# Onsager's bound, improved by the squares of the random-phase approximation: two C–N π bonds of the cation CC#[NH+] with its C1–C2 bond stretched to 1.60 Å

The cation C₂H₄N⁺ (SMILES CC#[NH+], with its heavy atoms numbered from the left), with its C1–C2 bond stretched from 1.39 to 1.60 Å. Its heavy atoms lie along y. Bond lengths in Å: C2–N 1.15. We keep 4 electrons in 4 localized RHF/def2-SVP orbitals, and freeze the other 18. Filled in the mean field: 1 = πx(C2–N), 2 = πz(C2–N). Empty: 3 = πx*(C2–N), 4 = πz*(C2–N). The exchange integrals (pq|pq) listed below are rounded up, to keep the repulsion positive.

H = Σ h_pq E_pq + ½ Σ (pq|rs) (E_pq E_rs − δ_qr E_ps), where E_pq = a†_p↑ a_q↑ + a†_p↓ a_q↓. It is defined by these rounded integrals, in millihartree, with h_pq = h_qp and (pq|rs) = (qp|rs) = (rs|pq). Any others are zero.
h11 = −2380, h22 = −2380, h33 = −1858, h44 = −1858, h13 = 173, h24 = 173
(11|11) = 564, (11|22) = 517, (11|33) = 522, (11|44) = 486, (22|22) = 564, (22|33) = 486, (22|44) = 522, (33|33) = 555, (33|44) = 510, (44|44) = 555
(12|12) = 24, (13|13) = 146, (14|14) = 15, (23|23) = 15, (24|24) = 146, (34|34) = 23
(11|13) = −66, (11|24) = −56, (22|13) = −56, (22|24) = −66, (33|13) = 15, (33|24) = 9, (44|13) = 9, (44|24) = 15
(12|14) = −5, (12|23) = −5, (12|34) = 18, (13|24) = 117, (14|23) = 14, (14|34) = 3, (23|34) = 3

Proved bounds are rounded outwards, the gaps between them come from the printed numbers, and a number after “at most” is rounded up. Means, estimates and other approximate numbers below are rounded one at a time, so a list of them can miss its exact total in the last digit, and one that shows as zero may just be small. The bounds and gains that are used to compare choices come from unrounded coefficients, so a proof with rounded ones can differ from them. Choices that are combined are tuned again together, so their gains do not simply add.

The aim is to bound the lowest energy E of 4 electrons from below, by writing H as nonnegative operators plus a one-electron operator. Write E12 for E_pq with p = 1 and q = 2, n1 = E11, T12 = E12 + E21 and |A|² = A†A.

## The repulsion as a sum of squares

Measure the densities from their mean-field values: δn1 = n1 − 2, δn2 = n2 − 2, δn3 = n3 and δn4 = n4. Let X_pq be δn_p for p = q and T_pq for p < q, and W = ½ Σ (pq|rs) X_pq X_rs, summed over p ≤ q and r ≤ s. Then H − W = Σ h_pq E_pq + J − S. Here J is the mean field's Hartree potential less its Hartree energy, and S = ½ Σ (pr|rq) E_pq is the self-interaction:
J = −4324 + 2162 n1 + 2162 n2 + 2016 n3 + 2016 n4 − 244 T13 − 244 T24
S = 374.5 n1 + 374.5 n2 + 369.5 n3 + 369.5 n4 − 26.5 T13 − 26.5 T24

Completing the square in each X in turn (a Cholesky factorization) writes W as a sum of squares of Hermitian operators, whose weights are all positive: δn1 282, δn2 45, δn3 36, δn4 15, T12 12, T13 28, T14 7.0, T23 0.96, T24 14, T34 3.1. Dropping W, as Onsager did, leaves
H ≥ −4324 − 592.5 n1 − 592.5 n2 − 211.5 n3 − 211.5 n4 − 44.5 T13 − 44.5 T24
A one-electron operator is least when the lowest eigenvectors of its matrix are filled with two electrons each. Its eigenvalues, rounded down, are −597.7, −597.7, −206.4 and −206.4, so E ≥ −4324 − 2·597.7 − 2·597.7 = −6714.8. Here and below, weights and slacks are shown rounded, but the weights' signs and the bounds on the eigenvalues were checked in exact arithmetic.

## A trial state

H is small enough to diagonalize numerically, so we use the ground state and its energy to choose a short trial state, allowing up to seven configurations and 26 determinants in all. For an upper bound, mix these configurations, where |↑0↓2⟩ means a†_1↑ a†_3↓ a†_4↑ a†_4↓ acting on the vacuum, and so on:
φ1 = |2200⟩
φ2 = |2002⟩ + |0220⟩
φ3 = |↑↑↓↓⟩ + |↑↓↑↓⟩ − 2|↑↓↓↑⟩ − 2|↓↑↑↓⟩ + |↓↑↓↑⟩ + |↓↓↑↑⟩
φ4 = |↑0↓2⟩ − |↓0↑2⟩ + |0↑2↓⟩ − |0↓2↑⟩
φ5 = |0022⟩
φ6 = |2↑0↓⟩ − |2↓0↑⟩ + |↑2↓0⟩ − |↓2↑0⟩
φ7 = |2020⟩ + |0202⟩
The determinant |2200⟩ has the energy −2·2380 − 2·2380 + 564 + 564 + 4·517 − 2·24 = −6372. By the Slater–Condon rules, the lower triangle of ⟨φi|H + 6372|φj⟩ is
φ1: 0
φ2: 292, 1858
φ3: −702, −1188, 12942
φ4: 0, 488, −1656, 7244
φ5: 0, 292, −702, 812, 2044
φ6: 0, 324, −780, 1464, 0, 3156
φ7: 30, 94, 216, −32, 30, 32, 1622
Take ψ = 200 φ1 − 26 φ2 + 9 φ3 + 2 φ4 + 6 φ5 + 3 φ6 − 3 φ7. Then ⟨ψ|H + 6372|ψ⟩ = −2925312 and ⟨ψ|ψ⟩ = 42430, so E ≤ −6372 − 2925312/42430 ≤ −6440.9.

## Where the slack is

Dropping W treats every X as if it could stay at zero. But in |2200⟩ a transition density T_ia, from an orbital i to an emptier orbital a, has ⟨T_ia²⟩ = n_i − n_a, so the loss should be near ½ Σ (n_i − n_a)(ia|ia) = 146 + 15 + 15 + 146 = 322. The bounds are in fact about 273.9 apart, of which ⟨W⟩ in ψ is 211.9, and 62.0 is the one-electron operator's mean in ψ above its minimum.

## Squares that nearly vanish on the ground state

The de-excitation E_ia gives zero on the mean-field state, so a square built around it wastes little. With a little T_ia added, w E_ia + c T_ia = (w + c) E_ia + c E_ai has the form of an annihilation operator of the random-phase approximation. For any C = Σ c_pq X_pq and w > 0,
|w E_ia + C|²/w = w E_ai E_ia + ½ (T_ia C + C T_ia) + C²/w + ½ [E_ai − E_ia, C].
The two middle terms come out of W. The commutator is a one-electron operator, by [E_pq, E_rs] = δ_qr E_ps − δ_ps E_rq. The first term has to be paid for by the gap between the two orbitals' levels, which are the coefficients of n_i and n_a in the bound on H above. The operator E_ai E_ia is at most 2, and vanishes if a is empty or i is full, so for any split w = u + v with u, v ≥ 0,
2u (2 − n_i) + 2v n_a − w E_ai E_ia ≥ 0.
Subtracting this from H raises level i by 2u and lowers level a by 2v. For an estimate take C = c T_ia alone. It uses up the term ½ K T_ia² of W, where K = (ia|ia), when c + c²/w = K/2, and its commutator c (n_a − n_i) then gains c for each electron that i has more than a. The levels meet when 2w + 2c reaches their gap Δ, which gives c = KΔ/(2K + 2Δ).

| excitation i → a | K | Δ | c | w | estimated gain |
| --- | --- | --- | --- | --- | --- |
| 1 → 3 | 146 | 381 | 53 | 138 | 106 |
| 1 → 4 | 15 | 381 | 7.2 | 183 | 14 |
| 2 → 3 | 15 | 381 | 7.2 | 183 | 14 |
| 2 → 4 | 146 | 381 | 53 | 138 | 106 |

Excitations that share an orbital have to share its distance from the Fermi level, so begin with the best set that share none, leaving out any that gains under a tenth as much as the largest. That is 1 → 3 and 2 → 4, for an estimated gain of 212. Once T_ia² is used up, W can stay positive only if its other terms with T_ia go too. So each further X_pq enters C with about (ia|pq)/(1 + 2c/w), less whatever any other squares already take of that coupling. Since all the levels have to fit around one Fermi level, we take w and its split into u and v from a numerical optimization of every coefficient, and then tune them to suit this rule for C.

For 1 → 3 take u = 52 and v = 49:
208 − 104 n1 + 98 n3 − 101 E31E13 ≥ 0
|101 E13 + C13|²/101 ≥ 0, with C13 = 44 T13 − 28 δn1 − 20 δn2 + 7 δn3 + 2 δn4 + 31.2 T24
½ [E31 − E13, C13] = −44 n1 + 44 n3 − 17.5 T13

For 2 → 4 take u = 52 and v = 49:
208 − 104 n2 + 98 n4 − 101 E42E24 ≥ 0
|101 E24 + C24|²/101 ≥ 0, with C24 = 44 T24 − 20 δn1 − 28 δn2 + 2 δn3 + 7 δn4 + 31.2 T13
½ [E42 − E24, C24] = −44 n2 + 44 n4 − 17.5 T24

Subtract all these nonnegative operators from H. An exact Cholesky factorization confirms that what remains of W is still a sum of squares. Its terms in the T_ia² are roughly
0.19 T13² + 7.5 T14² + 7.5 T23² + 0.19 T24²
Dropping it leaves
H ≥ −4740 − 444.5 n1 − 444.5 n2 − 353.5 n3 − 353.5 n4 − 27 T13 − 27 T24
Its eigenvalues, rounded down, are −452, −452, −346.1 and −346.1, so E ≥ −4740 − 2·452 − 2·452 = −6548.

The lower bound is at most 107.1 below the upper bound. Evaluating each nonnegative part in ψ shows where that slack lies.

| part | slack |
| --- | --- |
| the bound on E31E13 | 4.7 |
| the square for 1 → 3 | 12.7 |
| the bound on E42E24 | 4.7 |
| the square for 2 → 4 | 12.7 |
| what remains of W | 33.6 |
| the one-electron part | 38.8 |
| rounding of the total and of the rows above | −0.1 |

## What to add next

- A square for another excitation takes its exchange integral out of W, but competes for the same gaps.
- The bound on E_ai E_ia is loose when both electrons have moved from i to a. Squares of pair operators can put that slack to use. A plain square leaves a loss of K − 2c = K²/(K + Δ), which is roughly twice the pair's true correlation energy, so they should win back about half of that.
- Any sum q of the δn is an integer, so q(q + 1) ≥ 0 and q(q − 1) ≥ 0. Subtracting a multiple of the first spends some of W to lower those orbitals' levels, and of the second to raise them, which can leave more room for u and v.
- A leftover term in T_ia lets the one-electron part mix i and a without paying any repulsion. Centring the squares on another density adds that density's potential, which can cancel the term.

With every coefficient optimized numerically, the inequalities used so far would give about −6544.1. The table has a selection of candidates. The last column is how much each candidate would add to that, optimized in the same way (computed, not proved).

| candidate | evidence | gain |
| --- | --- | --- |
| a square for 1 → 4 | what remains of W's T14² term is 14 in ψ, and level 4 is now 91 above level 1 | 8.2 |
| a square for 2 → 3 | what remains of W's T23² term is 14 in ψ, and level 3 is now 91 above level 2 | 8.2 |
| pair squares for 1 → 3 | ½ K²/(K + Δ) ≈ 20.2 | 14.5 |
| pair squares for 2 → 4 | ½ K²/(K + Δ) ≈ 20.2 | 14.5 |
| a downward shift of levels 1 and 3 | now at −445 and −354 | 0.0 |
| an upward shift of levels 1 and 3 | now at −445 and −354 | 0.0 |
| new centres | T13 has the coefficient −27, and level 3 is now 91 above level 1 | 42.9 |

Go through the best candidates in order of gain, keeping each that still adds enough to those already kept, up to three now and two more in a second and last round. What counts as enough is set afresh in each round, from its best gain and the distance to the upper bound. Take new centres, pair squares for 1 → 3 and pair squares for 2 → 4, for a bound of about −6482.0.

After that the others would add: a square for 1 → 4, 8.2; a square for 2 → 3, 8.2; a downward shift of levels 1 and 3, 0.0; an upward shift of levels 1 and 3, 0.0.

Take a square for 1 → 4 and a square for 2 → 3 as well, for a bound of about −6468.5.

## The improved proof

Start again from Onsager's form of H, with new weights and with operators D in place of the C. The weights are found as before, and the D follow the same rule as the C. With that rule and the rounding, the proof can fall short of the optimized bound.

With the pair operator P_p = a_p↓ a_p↑, the bound on E_ai E_ia still holds after subtracting 2u |P_i†|² + 2v |P_a|². Put in their place 2u |P_i† + t P_a†|² + 2v |P_a + t P_i|², which nearly vanish if −t is near the amplitude for moving the pair from i to a. Since 2 (P_a†P_i + P_i†P_a) = T_ia² − 2 E_ai E_ia + n_a − n_i, 2|P_i|² ≤ n_i and 2|P_a†|² ≤ 2 − n_a, that gives
2u (2 − n_i) + 2v n_a + ½ s (T_ia² + n_a − n_i) + u t² (2 − n_a) + v t² n_i − w E_ai E_ia ≥ 0,
where s = 2 (u + v) t and w = u + v + s. We round u t² and v t² up.

For 1 → 3 take u = 62, v = 63 and s = 42, so that t ≈ 0.17:
251.6 − 143.2 n1 + 145.2 n3 + 21 T13² − 167 E31E13 ≥ 0
|167 E13 + D13|²/167 ≥ 0, with D13 = 34.5 T13 − 37 δn1 − 26 δn2 + 10 δn3 + 3 δn4 + 41.5 T24
½ [E31 − E13, D13] = −34.5 n1 + 34.5 n3 − 23.5 T13

For 2 → 4 take u = 62, v = 62 and s = 42, so that t ≈ 0.17:
251.6 − 143.2 n2 + 143.2 n4 + 21 T24² − 166 E42E24 ≥ 0
|166 E24 + D24|²/166 ≥ 0, with D24 = 34.5 T24 − 26 δn1 − 37 δn2 + 3 δn3 + 10 δn4 + 41.2 T13
½ [E42 − E24, D24] = −34.5 n2 + 34.5 n4 − 23.5 T24

For 1 → 4 take u = 7 and v = 7:
28 − 14 n1 + 14 n4 − 14 E41E14 ≥ 0
|14 E14 + D14|²/14 ≥ 0, with D14 = 4.5 T14 − 2 T12 + 4.1 T23 + T34
½ [E41 − E14, D14] = −4.5 n1 + 4.5 n4 − 0.5 T13 − T24

For 2 → 3 take u = 8 and v = 7:
32 − 16 n2 + 14 n3 − 15 E32E23 ≥ 0
|15 E23 + D23|²/15 ≥ 0, with D23 = 4.7 T23 − 2 T12 + 4.4 T14 + T34
½ [E32 − E23, D23] = −4.7 n2 + 4.7 n3 − T13 − 0.5 T24

To recentre, replace each X by X − x in the D and in what remains of W, and each E_ia in its square by E_ia − x_ia/2. These squares stay nonnegative, and the commutators don't change. The x are tuned numerically along with the weights, and x_ia tends to have the opposite sign to the leftover coefficient of T_ia:
−0.08 for δn1, −0.1 for δn2, 0.1 for δn3, 0.08 for δn4, 0.02 for T13, 0.02 for T24
The old squares minus the new ones is linear in the X, and joins the one-electron part. It is Σ (pq|rs) x_pq (X_rs − ½ x_rs) + ½ Σ (w − 2s) x_ia (T_ia − ½ x_ia). That comes to
34.3233 − 8.18 n1 − 9.84 n2 + 6.42 n3 + 4.8 n4 + 19.19 T13 + 19.26 T24

Subtract all these nonnegative operators from H. An exact Cholesky factorization confirms that what remains of W is still a sum of squares. Its terms in the T_ia² are roughly
0.15 T13² + 0.26 T14² + 0.13 T23² + 0.017 T24²
Dropping it leaves
H ≥ −4852.8767 − 404.48 n1 − 403.94 n2 − 403.48 n3 − 402.9 n4 − 0.31 T13 − 0.24 T24
Its eigenvalues, rounded down, are −404.6, −404, −403.4 and −402.9, so E ≥ −4852.8767 − 2·404.6 − 2·404 = −6470.0767.

The lower bound is at most 29.2 below the upper bound. Evaluating each nonnegative part in ψ shows where that slack lies.

| part | slack |
| --- | --- |
| the bound on E31E13 | 2.2 |
| the square for 1 → 3 | 2.7 |
| the bound on E42E24 | 2.1 |
| the square for 2 → 4 | 2.7 |
| the bound on E41E14 | 1.6 |
| the square for 1 → 4 | 4.8 |
| the bound on E32E23 | 1.7 |
| the square for 2 → 3 | 5.0 |
| what remains of W | 5.7 |
| the one-electron part | 0.5 |
| rounding of the total and of the rows above | 0.2 |

## Result

So, rounding outwards, −6470.1 ≤ E ≤ −6440.9 is proved for this Hamiltonian. The window is 29.2 millihartree wide, against the 68.9 by which the upper bound lies below the mean-field determinant. Diagonalizing in floating point gives E ≈ −6442.1, which isn't part of the proof.

# The same method for 6 electrons in 5 orbitals of the molecule C=C=CCO

The molecule C₄H₆O (SMILES C=C=CCO, with its heavy atoms numbered from the left). Bond lengths in Å: C1–C2 1.29; C1–H6 1.08. We keep 6 electrons in 5 localized RHF/6-31G orbitals, and freeze the other 32. Filled in the mean field: 1 = sp(O), 2 = σ(C1–H6), 3 = π(C1–C2). Empty: 4 = π*(C1–C2), 5 = σ*(C1–H6). The exchange integrals (pq|pq) listed below are rounded up, to keep the repulsion positive.

H = Σ h_pq E_pq + ½ Σ (pq|rs) (E_pq E_rs − δ_qr E_ps), where E_pq = a†_p↑ a_q↑ + a†_p↓ a_q↓. It is defined by these rounded integrals, in units of 10 millihartree, with h_pq = h_qp and (pq|rs) = (qp|rs) = (rs|pq). Any others are zero.
h11 = −219, h22 = −237, h33 = −191, h44 = −158, h55 = −146, h23 = −1, h24 = −1, h25 = −16, h34 = −16, h45 = −1
(11|11) = 89, (11|22) = 13, (11|33) = 16, (11|44) = 16, (11|55) = 12, (22|22) = 68, (22|33) = 38, (22|44) = 39, (22|55) = 64, (33|33) = 46, (33|44) = 47, (33|55) = 38, (44|44) = 51, (44|55) = 39, (55|55) = 65
(13|13) = 1, (23|23) = 3, (24|24) = 3, (25|25) = 16, (34|34) = 14, (35|35) = 2, (45|45) = 2
(11|13) = 1, (11|25) = 1, (11|34) = −2, (22|34) = 11, (33|25) = 8, (44|25) = 8, (44|34) = −2, (55|25) = −1, (55|34) = 10
(23|24) = 2, (23|35) = 1, (23|45) = 2, (24|35) = 1, (24|45) = 2, (25|34) = 4, (35|45) = 1

The aim is to bound the lowest energy E of 6 electrons from below, by writing H as nonnegative operators plus a one-electron operator.

## The repulsion as a sum of squares

Measure the densities from their mean-field values: δn1 = n1 − 2, δn2 = n2 − 2, δn3 = n3 − 2, δn4 = n4 and δn5 = n5. Then H − W = Σ h_pq E_pq + J − S.
J = −674 + 236 n1 + 238 n2 + 200 n3 + 204 n4 + 228 n5 + 2 T13 + 18 T25 + 18 T34
S = 45 n1 + 45 n2 + 33 n3 + 35 n4 + 42.5 n5 + 0.5 T13 + T25 + 0.5 T34

Completing the square in each X in turn (a Cholesky factorization) writes W as a sum of squares of Hermitian operators, whose weights are all positive: δn1 45, δn2 33, δn3 12, δn4 1.5, δn5 2.3, T13 0.49, T23 1.5, T24 0.83, T25 6.3, T34 3.2, T35 0.80, T45 0.19. Dropping W, as Onsager did, leaves
H ≥ −674 − 28 n1 − 44 n2 − 24 n3 + 11 n4 + 39.5 n5 + 1.5 T13 − T23 − T24 + T25 + 1.5 T34 − T45
Its eigenvalues, rounded down, are −44.08, −28.5, −23.52, 11.04 and 39.54, so E ≥ −674 − 2·44.08 − 2·28.5 − 2·23.52 = −866.2.

## A trial state

H is small enough to diagonalize numerically, so we use the ground state and its energy to choose a short trial state, allowing up to seven configurations and 26 determinants in all. For an upper bound, mix these configurations, where |2↑↓↑↓⟩ means a†_1↑ a†_1↓ a†_2↑ a†_3↓ a†_4↑ a†_5↓ acting on the vacuum, and so on:
φ1 = |22200⟩
φ2 = |22020⟩
φ3 = |20202⟩
φ4 = |2↑↑↓↓⟩ − 2|2↑↓↑↓⟩ + |2↑↓↓↑⟩ + |2↓↑↑↓⟩ − 2|2↓↑↓↑⟩ + |2↓↓↑↑⟩
φ5 = |20022⟩
φ6 = |20220⟩
The determinant |22200⟩ has the energy −2·219 − 2·237 − 2·191 + 89 + 68 + 46 + 4·13 + 4·16 + 4·38 − 2·1 − 2·3 = −831. By the Slater–Condon rules, the lower triangle of ⟨φi|H + 831|φj⟩ is
φ1: 0
φ2: 14, 77
φ3: 16, 0, 177
φ4: 24, 12, 12, 1686
φ5: 0, 16, 14, 24, 254
φ6: 3, 3, 2, −12, 2, 167
Take ψ = 100 φ1 − 17 φ2 − 9 φ3 − φ4 + 2 φ5 − φ6. Then ⟨ψ|H + 831|ψ⟩ = −43299 and ⟨ψ|ψ⟩ = 10387, so E ≤ −831 − 43299/10387 ≤ −835.16.

## Where the slack is

Dropping W treats every X as if it could stay at zero. But in |22200⟩ a transition density T_ia, from an orbital i to an emptier orbital a, has ⟨T_ia²⟩ = n_i − n_a, so the loss should be near ½ Σ (n_i − n_a)(ia|ia) = 3 + 16 + 14 + 2 = 35. The bounds are in fact about 31.04 apart, of which ⟨W⟩ in ψ is 27.34, and 3.69 is the one-electron operator's mean in ψ above its minimum. Rounding accounts for the remaining 0.01.

## Squares that nearly vanish on the ground state

| excitation i → a | K | Δ | c | w | estimated gain |
| --- | --- | --- | --- | --- | --- |
| 2 → 4 | 3 | 55 | 1.4 | 26.1 | 2.8 |
| 2 → 5 | 16 | 83.5 | 6.71 | 35.0 | 13.4 |
| 3 → 4 | 14 | 35 | 5.0 | 12.5 | 10.0 |
| 3 → 5 | 2 | 63.5 | 0.97 | 30.8 | 1.9 |

Excitations that share an orbital have to share its distance from the Fermi level, so begin with the best set that share none, leaving out any that gains under a tenth as much as the largest. That is 2 → 5 and 3 → 4, for an estimated gain of 23.4. Once T_ia² is used up, W can stay positive only if its other terms with T_ia go too. So each further X_pq enters C with about (ia|pq)/(1 + 2c/w), less whatever any other squares already take of that coupling.

For 2 → 5 take u = 17 and v = 15:
68 − 34 n2 + 30 n5 − 32 E52E25 ≥ 0
|32 E25 + C25|²/32 ≥ 0, with C25 = 6.59 T25 + 0.8 δn1 − 0.5 δn2 + 5.7 δn3 + 5.8 δn4 − 1.2 δn5 + 1.98 T34
½ [E52 − E25, C25] = −6.59 n2 + 6.59 n5 + 0.35 T25

For 3 → 4 take u = 10 and v = 0:
40 − 20 n3 − 10 E43E34 ≥ 0
|10 E34 + C34|²/10 ≥ 0, with C34 = 4.68 T34 − 1.1 δn1 + 5.7 δn2 − 0.4 δn3 − 1.4 δn4 + 5.2 δn5 + 0.62 T25
½ [E43 − E34, C34] = −4.68 n3 + 4.68 n4 + 0.5 T34

Subtract all these nonnegative operators from H. An exact Cholesky factorization confirms that what remains of W is still a sum of squares. Its terms in the T_ia² are roughly
1.5 T24² + 0.014 T25² + 0.0072 T34² + 1.0 T35²
Dropping it leaves
H ≥ −782 − 28 n1 − 3.41 n2 + 0.68 n3 + 6.32 n4 + 2.91 n5 + 1.5 T13 − T23 − T24 + 0.65 T25 + T34 − T45
Its eigenvalues, rounded down, are −28.08, −3.75, 0.73, 2.68 and 6.9, so E ≥ −782 − 2·28.08 − 2·3.75 + 2·0.73 = −844.2.

The lower bound is at most 9.04 below the upper bound.

| part | slack |
| --- | --- |
| the bound on E52E25 | 0.55 |
| the square for 2 → 5 | 0.59 |
| the bound on E43E34 | 0.57 |
| the square for 3 → 4 | 0.94 |
| what remains of W | 5.21 |
| the one-electron part | 1.18 |

## What to add next

With every coefficient optimized numerically, the inequalities used so far would give about −843.96. The table has a selection of candidates. The last column is how much each candidate would add to that, optimized in the same way (computed, not proved).

| candidate | evidence | gain |
| --- | --- | --- |
| a square for 2 → 4 | what remains of W's T24² term is 2.8 in ψ, and level 4 is now 9.7 above level 2 | 2.27 |
| a square for 3 → 5 | what remains of W's T35² term is 1.9 in ψ, and level 5 is now 2.2 above level 3 | 1.13 |
| pair squares for 2 → 5 | ½ K²/(K + Δ) ≈ 1.29 | 1.10 |
| pair squares for 3 → 4 | ½ K²/(K + Δ) ≈ 2.00 | 1.41 |
| an upward shift of levels 2 and 5 | now at −3.4 and 2.9 | 0.00 |
| a downward shift of levels 3 and 4 | now at 0.7 and 6.3 | 0.00 |
| new centres | T34 has the coefficient 1.0, and level 4 is now 5.6 above level 3 | 0.98 |

Take a square for 2 → 4, pair squares for 3 → 4 and a square for 3 → 5, for a bound of about −839.20.

After that the others would add: pair squares for 2 → 5, 1.28; an upward shift of levels 2 and 5, 0.00; a downward shift of levels 3 and 4, 0.00; new centres, 0.72.

Take pair squares for 2 → 5 and new centres as well, for a bound of about −837.27.

## The improved proof

Start again from Onsager's form of H, with new weights and with operators D in place of the C.

For 2 → 5 take u = 14.1, v = 9.7 and s = 5.9, so that t ≈ 0.12:
56.84 − 31 n2 + 22.13 n5 + 2.95 T25² − 29.7 E52E25 ≥ 0
|29.7 E25 + D25|²/29.7 ≥ 0, with D25 = 4.34 T25 + 0.9 δn1 − 0.7 δn2 + 6.2 δn3 + 6.4 δn4 − 1.5 δn5 + 1.95 T34
½ [E52 − E25, D25] = −4.34 n2 + 4.34 n5 + 0.4 T25

For 3 → 4 take u = 10.6, v = 0 and s = 4.2, so that t ≈ 0.20:
43.24 − 23.3 n3 + 1.68 n4 + 2.1 T34² − 14.8 E43E34 ≥ 0
|14.8 E34 + D34|²/14.8 ≥ 0, with D34 = 3.79 T34 − 1.4 δn1 + 7.3 δn2 − 0.5 δn3 − 1.9 δn4 + 6.7 δn5 + 0.97 T25
½ [E43 − E34, D34] = −3.79 n3 + 3.79 n4 + 0.7 T34

For 2 → 4 take u = 5.6 and v = 0:
22.4 − 11.2 n2 − 5.6 E42E24 ≥ 0
|5.6 E24 + D24|²/5.6 ≥ 0, with D24 = 1.21 T24 + 1.3 T23 + 0.42 T35 + 1.3 T45
½ [E42 − E24, D24] = −1.21 n2 + 1.21 n4 − 0.65 T25 + 0.65 T34

For 3 → 5 take u = 0 and v = 3.7:
7.4 n5 − 3.7 E53E35 ≥ 0
|3.7 E35 + D35|²/3.7 ≥ 0, with D35 = 0.79 T35 + 0.6 T23 + 0.28 T24 + 0.6 T45
½ [E53 − E35, D35] = −0.79 n3 + 0.79 n5 + 0.3 T25 − 0.3 T34

To recentre, replace each X by X − x in the D and in what remains of W, and each E_ia in its square by E_ia − x_ia/2. The x are tuned numerically along with the weights, and x_ia tends to have the opposite sign to the leftover coefficient of T_ia:
−0.06 for δn2, −0.08 for δn3, 0.08 for δn4, 0.04 for δn5, 0.1 for T23, 0.08 for T24, −0.04 for T25, −0.06 for T35, 0.12 for T45
The old squares minus the new ones is linear in the X, and joins the one-electron part. It is Σ (pq|rs) x_pq (X_rs − ½ x_rs) + ½ Σ (w − 2s) x_ia (T_ia − ½ x_ia). That comes to
5.41355 − 0.34 n1 − 1.44 n2 − n3 − 0.78 n4 − 1.12 n5 + 0.64 T23 + 0.844 T24 − 1.038 T25 − 0.58 T34 + 0.069 T35 + 0.54 T45

Subtract all these nonnegative operators from H. An exact Cholesky factorization confirms that what remains of W is still a sum of squares. Its terms in the T_ia² are roughly
0.0074 T24² + 0.012 T25² + 0.011 T34² + 0.0098 T35²
Dropping it leaves
H ≥ −791.06645 − 28.34 n1 + 2.31 n2 + 2.88 n3 + 3.54 n4 + 3.72 n5 + 1.5 T13 − 0.36 T23 − 0.156 T24 − 0.088 T25 − 0.13 T34 + 0.069 T35 − 0.46 T45
Its eigenvalues, rounded down, are −28.42, 2.11, 3.09, 3.19 and 4.11, so E ≥ −791.06645 − 2·28.42 + 2·2.11 + 2·3.09 = −837.50645.

The lower bound is at most 2.35 below the upper bound.

| part | slack |
| --- | --- |
| the bound on E52E25 | 0.08 |
| the square for 2 → 5 | 0.15 |
| the bound on E43E34 | 0.03 |
| the square for 3 → 4 | 0.09 |
| the bound on E42E24 | 0.19 |
| the square for 2 → 4 | 0.61 |
| the bound on E53E35 | 0.13 |
| the square for 3 → 5 | 0.38 |
| what remains of W | 0.48 |
| the one-electron part | 0.20 |
| rounding of the total and of the rows above | 0.01 |

## Result

So, rounding outwards, −837.51 ≤ E ≤ −835.16 is proved for this Hamiltonian. The window is 2.35 wide (about 24 millihartree), against the 4.16 by which the upper bound lies below the mean-field determinant. Diagonalizing in floating point gives E ≈ −835.25, which isn't part of the proof.